Bound states of a waveguide junction with four leads

· · ← A · · · ·
· · · B · C → ·
· · · D E F · ·
· · G H I J K ·
· L M · · · N →
← O · · · · · ·

The lettered columns are 3, 3, 2, 2, 3 and 3 wide, and the rows, from the top, 3, 2, 3, 2, 3 and 2 high. Each arrow continues its row or column to infinity. With hard walls, bound the eigenvalues λₙ of −∇² below the continuum.

Bounds are rounded outwards (lower ones down, upper ones up). Gaps and binding energies come from the printed numbers.

The leads are 2 and 3 wide, so the continuum's edge is π²/9 = 1.096623. Cutting off the leads and separating these pieces, with Neumann conditions on all sides that aren't entirely wall, can only lower any level that lies below the edge:

piece | size | hard on | levels/π²
A | 2×3 | right, top | (1/4)² + (1/6)² = 13/144; too high: (1/4)² + (1/2)² = 5/16
B | 2×2 | left, right | too high: (1/2)² + 0 = 1/4
CFJ | 3×7 | bottom, top | 0 + (1/7)² = 1/49; 0 + (2/7)² = 4/49; too high: (1/3)² + (1/7)² = 58/441
DE | 4×3 | left | (1/8)² + 0 = 1/64; too high: (1/8)² + (1/3)² = 73/576
GM, KN, LO | 3×5 | bottom, top | 0 + (1/5)² = 1/25; too high: (1/3)² + (1/5)² = 34/225
HI | 4×2 | bottom | 0 + (1/4)² = 1/16; too high: (1/4)² + (1/4)² = 1/8

With eight values below 1/9, at most eight levels lie there. Hard walls around DEFHIJ (7×5, with 74/1225) prove at least one.

Cut each lead off. A hard wall at the cut raises the levels. A Robin wall with the coefficient κ = √(t − ε), where t is that lead's threshold, can only lower any level that lies below the energy ε. With ε at the edge, finite elements (Lehmann–Goerisch from below, Ritz from above) bracket the count:

lead kept, in widths | Robin levels ≥ | hard levels ≤ | count | time
0 | 0.5478, 0.9309, 0.9624, 1.056, 1.363 | 0.5495, 0.9740, 1.065, 1.379 | 3 to 4 | 0.6 s
1/2 | 0.5481, 0.9638, 1.003, 1.058, 1.228 | 0.5483, 0.9650, 1.054, 1.138 | 3 to 4 | 0.6 s
3/2 | 0.5481, 0.9638, 1.027, 1.060, 1.141 | 0.5482, 0.9641, 1.042, 1.070, 1.284 | 4 | 0.7 s

Putting ε at each level gives the lower bounds below, and trial tails that decay at the rate κ give the upper ones. Binding is the edge minus the upper bound.

n | widest lead's κ | lower | upper | binding/edge | gap/binding
1 | 0.7405 | 0.548158 | 0.548162 | 50.0% | 0.00073%
2 | 0.364 | 0.964001 | 0.964028 | 12.1% | 0.020%
3 | 0.2494 | 1.03435 | 1.03439 | 5.67% | 0.064%
4 | 0.1841 | 1.06266 | 1.06271 | 3.09% | 0.15%

So exactly four levels lie below the edge. The maps give the trial probabilities in percent (uncertified), with the sign of ψ, or ± where both signs matter.

n = 1, with under 1% in the leads:
 ·  · <1  ·  ·  ·
 ·  · <1  ·  1  ·
 ·  ·  9 32 30  ·
 · <1  4 13 11 <1
<1 <1  ·  ·  · <1
<1  ·  ·  ·  ·  ·

n = 2, with under 1% in the leads:
  ·   ·  <1   ·   ·   ·
  ·   ·  <1   ·  <1   ·
  ·   ·  <1  <1  −1   ·
  ·  +8  +1  <1  <1  <1
+41 +42   ·   ·   ·  <1
 +7   ·   ·   ·   ·   ·

n = 3, with 27% in the leads:
  ·   ·  <1   ·   ·   ·
  ·   ·  <1   ·  +1   ·
  ·   ·  −5  −3  +7   ·
  ·  <1  −3  −2  +3 +10
 +1  <1   ·   ·   · +38
 <1   ·   ·   ·   ·   ·

n = 4, with 13% in the leads:
  ·   ·  <1   ·   ·   ·
  ·   ·  <1   ·  +5   ·
  ·   · −15  −9 +27   ·
  ·  <1  −8  −5  +4  −2
 +1  <1   ·   ·   · −11
 <1   ·   ·   ·   ·   ·